A particle in a wavy disc with the harmonics 2 and 3

A hard wall follows (0.6ρ cos t, ρ sin t), with ρ = 1 − 0.1 cos 2t + 0.15 cos 3t. Bound the lowest eigenvalue λ of the continuum −∇² inside.

Bounds, including those on the sums u and v, are rounded outwards (lower ones down, upper ones up). Percentages come from the printed bounds.

The area is 0.60975π, so Faber–Krahn gives λ ≥ 9.484. In polar coordinates, these two sums solve −∇²ψ = k²ψ exactly, for k = 3.4 and 3.65:

u = J₀(3.4r) + 0.25 J₁(3.4r) cos θ − J₂(3.4r) cos 2θ + 0.76 J₃(3.4r) cos 3θ
v = J₀(3.65r) + 0.33 J₁(3.65r) cos θ − 0.78 J₂(3.65r) cos 2θ + 0.45 J₃(3.65r) cos 3θ

Along the part of the wall that symmetry doesn't repeat, with each term rounded to three decimals and left out if that gives zero:

t | r, θ | u on the wall | v on the wall
0° | 0.630, 0.0° | 0.143 + 0.141 − 0.383 + 0.116 = 0.017 | 0.056 + 0.178 − 0.323 + 0.081 = −0.008
15° | 0.647, 24.1° | 0.110 + 0.127 − 0.264 + 0.038 = 0.011 | 0.023 + 0.159 − 0.221 + 0.026 = −0.013
30° | 0.685, 43.9° | 0.040 + 0.096 − 0.016 − 0.094 = 0.026 | −0.049 + 0.118 − 0.013 − 0.065 = −0.009
45° | 0.737, 59.0° | −0.052 + 0.064 + 0.210 − 0.165 = 0.057 | −0.138 + 0.075 + 0.172 − 0.113 = −0.004
60° | 0.825, 70.9° | −0.187 + 0.033 + 0.376 − 0.175 = 0.047 | −0.264 + 0.036 + 0.298 − 0.118 = −0.048
75° | 0.959, 80.9° | −0.336 + 0.009 + 0.456 − 0.123 = 0.006 | −0.380 + 0.007 + 0.340 − 0.080 = −0.113
90° | 1.100, 90.0° | −0.401 + 0.421 = 0.020 | −0.396 + 0.281 = −0.115
105° | 1.167, 99.1° | −0.399 + 0.002 + 0.353 + 0.150 = 0.106 | −0.368 + 0.008 + 0.217 + 0.090 = −0.053
120° | 1.100, 109.1° | −0.401 − 0.003 + 0.331 + 0.264 = 0.191 | −0.396 + 0.008 + 0.221 + 0.163 = −0.004
135° | 0.912, 121.0° | −0.292 − 0.039 + 0.229 + 0.248 = 0.146 | −0.351 − 0.035 + 0.175 + 0.163 = −0.048
150° | 0.685, 136.1° | 0.040 − 0.096 − 0.016 + 0.094 = 0.022 | −0.049 − 0.118 − 0.013 + 0.065 = −0.115
165° | 0.512, 155.9° | 0.374 − 0.132 − 0.195 − 0.021 = 0.026 | 0.299 − 0.175 − 0.168 − 0.015 = −0.059
180° | 0.450, 180.0° | 0.495 − 0.140 − 0.240 − 0.049 = 0.066 | 0.431 − 0.189 − 0.209 − 0.035 = −0.002

A fine grid with a bound on the second derivative proves u ≥ 0.0016 and v ≤ −0.0018 on the whole wall. As v(0) = 1, a nodal domain of v lies inside, so λ ≤ 3.65² = 13.3225. If u were negative somewhere inside, that nodal domain would have the level 3.4², and so by Faber–Krahn an area of at least 0.5002π. For r ≤ 0.35, |Jₘ(x)| ≤ (x/2)ᵐ/m! gives u ≥ J₀(1.19) − 0.353 > 0. The remaining area 0.48725π is too small. So u is positive, and by Barta λ ≥ 3.4² = 11.56. Linear programs for the coefficients, which must leave a margin for the gaps in the grid, give:

highest order | lower | upper | gap/upper | time
0 | 4.24 | none found | – | 0.2 s
1 | 4.70 | none found | – | 0.4 s
2 | 9.7 | 15.0 | 35% | 0.4 s
4 | 11.7 | 13.3 | 12% | 0.6 s
7 | 12.06 | 12.77 | 5.6% | 0.8 s
11 | 12.29 | 12.51 | 1.8% | 1.2 s
17 | 12.32 | 12.48 | 1.3% | 1.7 s

The best lower bound, 12.32, beats Faber–Krahn by 30%.